Density-matrix conditions for a C₁₁H₁₁ radical with one square in the Hubbard model

The molecule is C₁₁H₁₁, with the SMILES [CH2]C(=C)C=CC=CC1=CC=C1. Its 11 carbons, numbered in that order, have one π orbital each, and the 11 bonds are 1–2–3, 4–5–…–11, 2–4 and 8–11. The Hamiltonian is H = −t Σ hᵢⱼ + U Σ nᵢ↑nᵢ↓, where hᵢⱼ = Σσ (c†ᵢσ cⱼσ + h.c.) hops along a bond. Here t = 1 and U = 3, so energies are in units of t.

We bound E₀, the lowest energy of this finite lattice model with 11 π electrons and any spin, by minimizing ⟨H⟩ under conditions that every two-electron density matrix obeys. The dual solutions are verified in interval arithmetic.

Bounds are rounded outwards (lower ones down, upper ones up, after a tiny safety margin that can shift even round values). Gaps, gains and their percentages come from the printed numbers.

The Hückel levels are ±2.199, ±1.912, ±1.414, ±0.714 and 0 (three times), so 11 free electrons leave an open shell, with three in the three orbitals at 0. The best determinant found gives E₀ ≤ −6.220 and a Lanczos vector of spin 1/2 over 213,444 determinants gives E₀ ≤ −7.025, a correlation energy of 0.805.

Averaged over spin rotations and the four permutations of the atoms that preserve H, the one- and two-electron density matrices have 2023 distinct entries, which fix ⟨H⟩ and are tied by ⟨Σnᵢ⟩ = 11 and ⟨c†c(Σnᵢ − 11)⟩ = 0. Condition D asks for ⟨A†A⟩ ≥ 0 for every combination A of products cc, which gives blocks of 66 singlet and 55 triplet pairs. Alone, it lets all 55 electron pairs take the ground state of two electrons with the one-body terms divided by 10. That energy is at least −0.4118 for a singlet and −0.4111 for a triplet, so E₀ ≥ 55×(−0.4118) = −22.6490. This puts 7.45 electrons in one orbital.

Q does the same for c†c†, and G for c†c less a constant, with 121 charge and 121 spin operators. T1 and T2 ask for ⟨A†A + AA†⟩ ≥ 0 with A made of ccc or of c†cc, in which three-electron terms cancel. Here their terms lie on at most two atoms or on one of the 13 connected triples. Symmetry splits the blocks further.

conditions | largest block | seconds | E₀ ≥ | gap/correlation energy
DQ | 47 | 3.1 | −9.218 | 272%
DG | 83 | 10 | −7.427 | 50%
DQG | 83 | 11 | −7.366 | 42%
DQG + T1 | 91 | 15 | −7.248 | 28%
DQG + T2 terms within a bond | 83 | 12 | −7.366 | 42%
DQG + T2 terms on any two atoms | 231 | 21 | −7.236 | 26%
DQG + T1 + T2 | 282 | 29 | −7.158 | 17%
DQG at Sᶻ = ½, without the spin average | 165 | 160 | −7.342 | 39%

The optima found violate the missing conditions by these lowest eigenvalues, for A with a unit vector of coefficients over distinct products of spin orbitals.

optimum | Q (singlet, triplet) | G (charge, spin) | T1 (spin ½, 3/2) | T2 (spin ½, 3/2)
D | −4.4, −4.4 | −22, −34 | −3.8, −1.8 | −14, −12
DQ | imposed | −0.64, −0.46 | −0.12, −0.049 | −0.61, −0.50
DG | −0.068, −0.010 | imposed | −0.057, −0.025 | −0.082, −0.029
DQG | imposed | imposed | −0.015, −0.023 | −0.029, −0.029
DQG + T1 | imposed | imposed | imposed | −0.040, −0.023

A most violated T2 operator at the DQG optimum has 0%, 37% and 63% of its weight on one, two and three atoms. Of the 0.208 that T1 and T2 gain together, T1 alone brings 57% and T2 within bonds 0%. Taking one block out of DQG lowers its unrounded bound by 0.317 for G's spin block, 0.135 for G's charge block, 0.056 for D's singlets and 0.056 for Q's singlets, and by under 0.001 for D's triplets or Q's triplets. Some of the uncertified optimal moments compare with the symmetry-averaged trial state's as follows.

moment | DQ | DQG | all five | trial state
⟨n₁↑n₁↓⟩ | 0.043 | 0.068 | 0.071 | 0.076
⟨n₂↑n₂↓⟩ | 0.075 | 0.140 | 0.150 | 0.152
⟨n₄↑n₄↓⟩ | 0.058 | 0.108 | 0.120 | 0.125
⟨n₅↑n₅↓⟩ | 0.069 | 0.124 | 0.131 | 0.134
⟨n₆↑n₆↓⟩ | 0.061 | 0.115 | 0.126 | 0.129
⟨h₁₂⟩ | 1.151 | 1.054 | 1.058 | 1.079
⟨h₂₄⟩ | 0.713 | 0.845 | 0.835 | 0.772
⟨h₄₅⟩ | 1.341 | 1.194 | 1.231 | 1.276
⟨h₅₆⟩ | 0.997 | 1.028 | 1.004 | 0.951
⟨h₆₇⟩ | 1.168 | 1.115 | 1.145 | 1.185
⟨S₁·S₂⟩ | −0.738 | −0.318 | −0.300 | −0.297
⟨S₂·S₄⟩ | −0.280 | −0.195 | −0.167 | −0.139
⟨S₄·S₅⟩ | −0.882 | −0.355 | −0.357 | −0.376
⟨S₅·S₆⟩ | −0.527 | −0.277 | −0.248 | −0.216
natural occupation 5 | 1.000 | 1.000 | 1.000 | 1.000
natural occupation 6 | 1.000 | 1.000 | 1.000 | 1.000
natural occupation 7 | 1.000 | 1.000 | 0.999 | 1.000

As U varies, the first three rungs give these lower bounds.

U | best determinant | trial spin | E₀ ≤ | DQ | DG | DQG | last gap/correlation energy
−4 | −25.742 | 1/2 | −27.032 | −220.001 | −28.474 | −28.360 | 103%
1 | −10.107 | 1/2 | −10.258 | −10.893 | −10.352 | −10.334 | 50%
2 | −7.939 | 1/2 | −8.448 | −9.932 | −8.706 | −8.662 | 42%
4 | −4.997 | 1/2 | −5.930 | −8.645 | −6.429 | −6.362 | 46%
8 | −2.684 | 1/2 | −3.500 | −7.083 | −4.074 | −4.024 | 64%
16 | −1.366 | 1/2 | −1.855 | −5.382 | −2.295 | −2.276 | 86%